Seven spin-½ electrons on Haldane's sphere at 2l = 19 with Coulomb repulsion, total spin 1/2

N = 7 spin-½ electrons share the 20 orbitals of one Landau level on a sphere, a finite shell with l = 19/2. That is one flux quantum above the value 2l = 3 N − 3 of Laughlin's ν = 1/3 state. With n_m the number of pairs of angular momentum 2l − m (spin triplets for odd m, singlets otherwise), and Haldane's pseudopotentials V_m as coefficients,
H = 0.9294 n₀ + 0.4708 n₁ + 0.3578 n₂ + 0.3022 n₃ + 0.2682 n₄ + 0.2449 n₅ + 0.2278 n₆ + 0.2148 n₇ + 0.2046 n₈ + 0.1964 n₉ + 0.1897 n₁₀ + 0.1843 n₁₁ + 0.1798 n₁₂ + 0.1761 n₁₃ + 0.1732 n₁₄ + 0.1708 n₁₅ + 0.169 n₁₆ + 0.1677 n₁₇ + 0.1668 n₁₈ + 0.1664 n₁₉.
These are the rounded values for 1/r (in units of e²/εℓ) in the n = 0 Landau level, with r the chord in magnetic lengths ℓ and radius √(19/2). There is no neutralizing background. Bound the lowest energy E with total spin S = 1/2.

Bounds are rounded outwards (lower ones down, upper ones up), and the certificate's constant down. Gaps come from the printed numbers, and the shares of the excess are rounded to sum to 100%.

The 20 numbers n_m ≥ 0 sum to 21, of which S(S + 1)/2 + 3N(N − 2)/8 = 27/2 are triplets. Spread evenly over the pair states they give 6.471, the mean energy of all 2,577,540 states with S = S_z = 1/2. The best S = 1/2 vector in 151,711 occupation states (52 s) gives E ≤ 4.922. Gaps to the upper bound are given as shares of the 1.549 gained below that mean.

Minimizing ⟨H⟩ over mean n_m, under conditions that every state obeys, bounds E from below. The rank-k density multipole has the square G_k = 7 + 2 Σ R_k(m) n_m ≥ 0, where the 6j symbol in R_k(m) = 20(−1)^m{19/2 19/2 19−m; 19/2 19/2 k} makes it a polynomial in x = (19 − m)(20 − m)/199.5 − 1: R₁ = x, R₂ = (399 x² + 2 x − 133)/264. The spin density gives G′_k = 21 + 2 (Σ_triplet − 3 Σ_singlet) R_k n_m ≥ 0.
With G₁ alone, the minimum 4.619 has n₅ = 3/8, n₆ = 7.5 and n₇ = 13.125, where R₁ ≈ 0.053, −0.088, −0.218 and G₁ = 0.
With G₁ and G₂ alone, the minimum 4.820 has n₄ ≈ 2.24, n₅ = 13.5, n₆ ≈ 0.597 and n₁₈ ≈ 4.66, where R₂ ≈ −0.440, −0.499, −0.493, 0.970 and G₁ = G₂ = 0.
With G₁, …, G₃ alone, the minimum 4.856 has n₃ ≈ 0.141, n₄ = 7.5, n₅ ≈ 6.60, n₁₃ ≈ 6.00 and n₁₅ ≈ 0.764, where R₃ ≈ −0.439, −0.300, −0.093, −0.036, −0.465 and G₁ = G₂ = G₃ = 0.
With G₁, …, G₆ alone, the minimum 4.857 has n₃ ≈ 0.174, n₄ = 7.5, n₅ ≈ 6.52, n₁₁ ≈ 0.215, n₁₃ ≈ 6.18 and n₁₉ ≈ 0.410, where R₆ ≈ 0.331, 0.015, −0.277, 0.112, −0.371, 1.000 and G₁ = G₂ = G₃ = G₆ = 0.
Each row gives the bound, and the multipole that its minimum violates most (relative to its constant term), both from unrounded n_m.
conditions | E ≥ | gap | worst multipole | time
G_k, k ≤ 1 | 4.619 | 20% | G₂ = −12 | 2 ms
G_k, k ≤ 2 | 4.820 | 6.6% | G₇ = −7.0 | 2 ms
G_k, k ≤ 3 | 4.856 | 4.3% | G₆ = −1.2 | 3 ms
G_k, k ≤ 4 | 4.856 | 4.3% | G₆ = −1.2 | 4 ms
G_k, k ≤ 5 | 4.856 | 4.3% | G₆ = −1.2 | 4 ms
G_k, k ≤ 6 | 4.857 | 4.2% | all ≥ 0 | 5 ms
all G_k, G′_k | 4.857 | 4.2% | all ≥ 0 | 60 ms
Onsager's choice, subtracting the potential's own multipole expansion, gives 3.419 (gap 97%).

A rounded certificate for the full linear program subtracts
0.079 G₁ + 0.034 G₂ + 0.009 G₃ + 0.001 (triplets − 27/2)
from H, leaving the constant −0.84050 and pair energies ≥ 0.27109. So E ≥ 21·0.27109 − 0.84050 ≥ 4.852. The best trial state's excess of 0.070 over that sits, by unrounded values, in G₃ (38%), G₂ (29%), n₃ (8%), n₆ (3%) and n₇ (3%), with the other 19% in smaller terms. The unrounded certificate, which isn't printed, proves the stronger 4.857.

For cubic O, O†O + OO† has no three-body part, so it constrains the n_m too. Its positivity for O = a†a†a† (T1: 52 blocks up to 7×7, 0.1 s) leaves the bound as it is. Adding O = a†a†a (T2: 57 blocks up to 20×20, 0.4 s) gives 4.891 (gap 2.0%). In all, 4.891 ≤ E ≤ 4.922, with the lower bound from the run with T2, whose own certificate isn't printed.

The mean n_m for m ≤ 9 at each optimum, and the structure factor from all the unrounded n_m (uncertified):
m | x | spread evenly | linear program | + T1, T2 | best trial
0 | 0.90 | 1.39 | 0 | 0 | 0.00
1 | 0.71 | 2.63 | 0 | 0.00 | 0.01
2 | 0.53 | 1.25 | 0 | 0.00 | 0.05
3 | 0.36 | 2.34 | 0.17 | 3.58 | 5.29
4 | 0.20 | 1.11 | 7.50 | 3.33 | 1.61
5 | 0.05 | 2.06 | 6.52 | 4.05 | 3.06
6 | −0.09 | 0.96 | 0 | 1.43 | 1.18
7 | −0.22 | 1.78 | 0 | 1.16 | 1.63
8 | −0.34 | 0.82 | 0 | 0.73 | 0.90
9 | −0.45 | 1.49 | 0 | 0.90 | 1.16
G_k/7 for k = 1, …, 12, linear program: 0, 0, 0, 1.72, 2.69, 0, 0.09, 1.09, 1.00, 2.42, 0.86, 0.80.
+ T1, T2: 0.00, 0.04, 0.21, 1.68, 1.66, 0.89, 0.72, 0.75, 0.95, 0.98, 0.85, 0.77.
Best trial: 0.001, 0.08, 0.42, 1.27, 1.57, 1.22, 0.91, 0.73, 0.66, 0.65, 0.70, 0.76.

The same conditions, spin by spin:
S | E ≥ | E ≤
1/2 | 4.891 | 4.922
3/2 | 4.892 | 4.924
5/2 | 4.892 | 4.928
7/2 | 4.897 | 4.940
No spin is excluded for the ground state. A Zeeman term −B S_z forces S = 7/2 when B > 0.048.